Weighted Anderson clusters for the spin-½ Heisenberg ladder with unequal diagonals

Each cell n ∈ ℤ has spins aₙ and bₙ of length ½ (ħ = 1), and

H = Σₙ [−aₙ·aₙ₊₁ − bₙ·bₙ₊₁ + 0.5 aₙ·bₙ + 0.25 aₙ·bₙ₊₁ + 1.5 bₙ·aₙ₊₁].

Bound the ground-state energy per cell, e, by sharing each coupling among its copies in a finite cluster, equally and then optimally.

Gaps and percentage ranges come from the printed, rounded bounds, and the ranges are rounded outwards (lower ends down, upper ends up).

If the translates of K add up to H, then e is at least K's lowest level. All bounds are verified and rounded outwards. On the consecutive sites a₁, b₁, a₂, b₂ (written a₁…b₂), equal shares give

K = −a₁·a₂ − b₁·b₂ + (1/4) (a₁·b₁ + a₂·b₂ + a₁·b₂) + (3/2) b₁·a₂.

For total spin 0, with a₁ + b₁ of length 0 or 1, the matrix is [[−3/8, 15√3/16], [15√3/16, 1/4]]. The sectors of K begin at −(1 + 10√7)/16 ≈ −1.7161 for total spin 0 (2 multiplets), −1.321 for 1 (3) and 0.0625 for 2 (1). So e ≥ −1.717.

On a₁…a₄, equal shares give

K = −(1/3) (a₁·a₂ + a₂·a₃ + a₃·a₄) − (1/2) (b₁·b₂ + b₂·b₃) + (1/6) (a₁·b₁ + a₂·b₂ + a₃·b₃) + (1/8) (a₁·b₂ + a₂·b₃) + (1/2) (b₁·a₂ + b₂·a₃ + b₃·a₄).

The sectors of K begin at −1.5001 for total spin ½ (14 multiplets), −1.148 for 3/2 (14), −0.622 for 5/2 (6) and 0.0625 for 7/2 (1). So e ≥ −1.501.

The lowest multiplet has ⟨a₁·a₂⟩ = 0.227, ⟨a₂·a₃⟩ = 0.210 and ⟨a₃·a₄⟩ = 0.206; ⟨b₁·b₂⟩ = 0.210 and ⟨b₂·b₃⟩ = 0.200; ⟨a₁·b₁⟩ = −0.35, ⟨a₂·b₂⟩ = −0.29 and ⟨a₃·b₃⟩ = −0.29; ⟨a₁·b₂⟩ = −0.27 and ⟨a₂·b₃⟩ = −0.19; ⟨b₁·a₂⟩ = −0.56, ⟨b₂·a₃⟩ = −0.55 and ⟨b₃·a₄⟩ = −0.63. To first order, moving part of a positive coupling to a copy with a higher mean, or of a negative coupling to a copy with a lower mean, raises the level, though the joint optimum need not follow this for every copy. Optimizing and rounding gives

K = 0.28 a₁·a₂ − 0.44 a₂·a₃ − 0.84 a₃·a₄ − 0.13 b₁·b₂ − 0.87 b₂·b₃ + 0.12 a₁·b₁ + 0.43 a₂·b₂ − 0.05 a₃·b₃ + 0.36 a₁·b₂ − 0.11 a₂·b₃ + 0.13 b₁·a₂ + 1.22 b₂·a₃ + 0.15 b₃·a₄.

The sectors of K begin at −1.484 for total spin ½, −1.316 for 3/2, −1.061 for 5/2 and 0.0625 for 7/2. So e ≥ −1.484.

Matrix-product states of bond dimension χ give e ≤ −1.335 (χ = 2), −1.422 (χ = 4), −1.4386 (χ = 8) and −1.4394 (χ = 16 to 48). For 14 of the 21 clusters tried, picked by their results, the table has the lower bound with equal shares, that level's total spin, and the bound with optimized shares. A gap is the distance to −1.4394 as a fraction of |e| ≈ 1.4394.

cluster | spins | states | equal shares | total spin | gap | optimized | gap | time
a₁…b₂ | 4 | 16 | −1.717 | 0 | 19% | −1.717 | 19% | 0.01 s
a₁…a₃ | 5 | 32 | −1.537 | ½ | 6.8% | −1.535 | 6.6% | 0.02 s
b₁…a₄ | 6 | 64 | −1.543 | 0 | 7.2% | −1.535 | 6.6% | 0.02 s
a₁…a₄ | 7 | 128 | −1.501 | ½ | 4.3% | −1.484 | 3.1% | 0.06 s
a₁…b₄ | 8 | 256 | −1.506 | 0 | 4.6% | −1.484 | 3.1% | 0.2 s
a₁…a₅ | 9 | 512 | −1.485 | ½ | 3.2% | −1.463 | 1.6% | 0.3 s
a₁…b₅ | 10 | 1024 | −1.483 | 0 | 3.0% | −1.463 | 1.6% | 3 s
b₁…a₆ | 10 | 1024 | −1.495 | 0 | 3.9% | −1.463 | 1.6% | 2 s
a₁…a₆ | 11 | 2048 | −1.475 | ½ | 2.5% | −1.453 | 0.94% | 4 s
b₁…b₆ | 11 | 2048 | −1.475 | ½ | 2.5% | −1.453 | 0.94% | 3 s
a₁…b₆ | 12 | 4096 | −1.471 | 0 | 2.2% | −1.453 (unconverged) | 0.94% | 10 s
a₁…a₇ | 13 | 8192 | −1.469 | ½ | 2.1% | −1.4474 (unconverged) | 0.56% | 9 s
b₁…b₇ | 13 | 8192 | −1.469 | ½ | 2.1% | −1.4474 | 0.56% | 10 s
a₁…b₇ | 14 | 16384 | −1.463 | 0 | 1.6% | −1.453 (unconverged) | 0.94% | 21 s

So −1.4474 ≤ e ≤ −1.4394. The lower bound comes from the row a₁…a₇, by a separate certificate that is not printed. Optimized, a₁…a₆ already beats the −1.463 of 14 spins with equal shares. On b₁…b₆ optimizing gains 0.022. With the rest kept equal, reweighting aₙ·aₙ₊₁ and bₙ·bₙ₊₁ alone recovers 14% of the unrounded gain; aₙ·bₙ alone, 11%; aₙ·bₙ₊₁ alone, 17%; bₙ·aₙ₊₁ alone, 46% (separate gains need not add up).

On b₁…b₇, the rounded shares below, listed from left to right, prove e ≥ −1.4476. This cluster's −1.4474 in the table above uses the shares before rounding. At the optimum, some state of the lowest level gives all copies of a term one mean. The means are uncertified.

term | copies' means at equal shares | new shares | common mean at the optimum | trial state
aₙ·aₙ₊₁ | 0.19, 0.19, 0.20, 0.20, 0.20 | −0.08, −0.33, −0.36, −0.24, 0.01 | 0.196 | 0.189
bₙ·bₙ₊₁ | 0.20, 0.20, 0.20, 0.20, 0.20, 0.23 | −0.08, −0.09, −0.22, −0.2, −0.27, −0.14 | 0.196 | 0.189
aₙ·bₙ | −0.27, −0.27, −0.28, −0.28, −0.29, −0.35 | 0, 0.08, 0.16, 0.18, 0.1, −0.02 | −0.273 | −0.261
aₙ·bₙ₊₁ | −0.16, −0.16, −0.17, −0.18, −0.26 | 0.05, 0.03, 0.08, 0.05, 0.04 | −0.171 | −0.143
bₙ·aₙ₊₁ | −0.66, −0.59, −0.58, −0.57, −0.55, −0.57 | 0.01, 0.16, 0.43, 0.43, 0.36, 0.11 | −0.585 | −0.597

The classical energy is −1.0625, so fluctuations deepen it by 35.4 to 36.3%. Linear spin-wave theory gives −1.3287, above [−1.4474, −1.4394].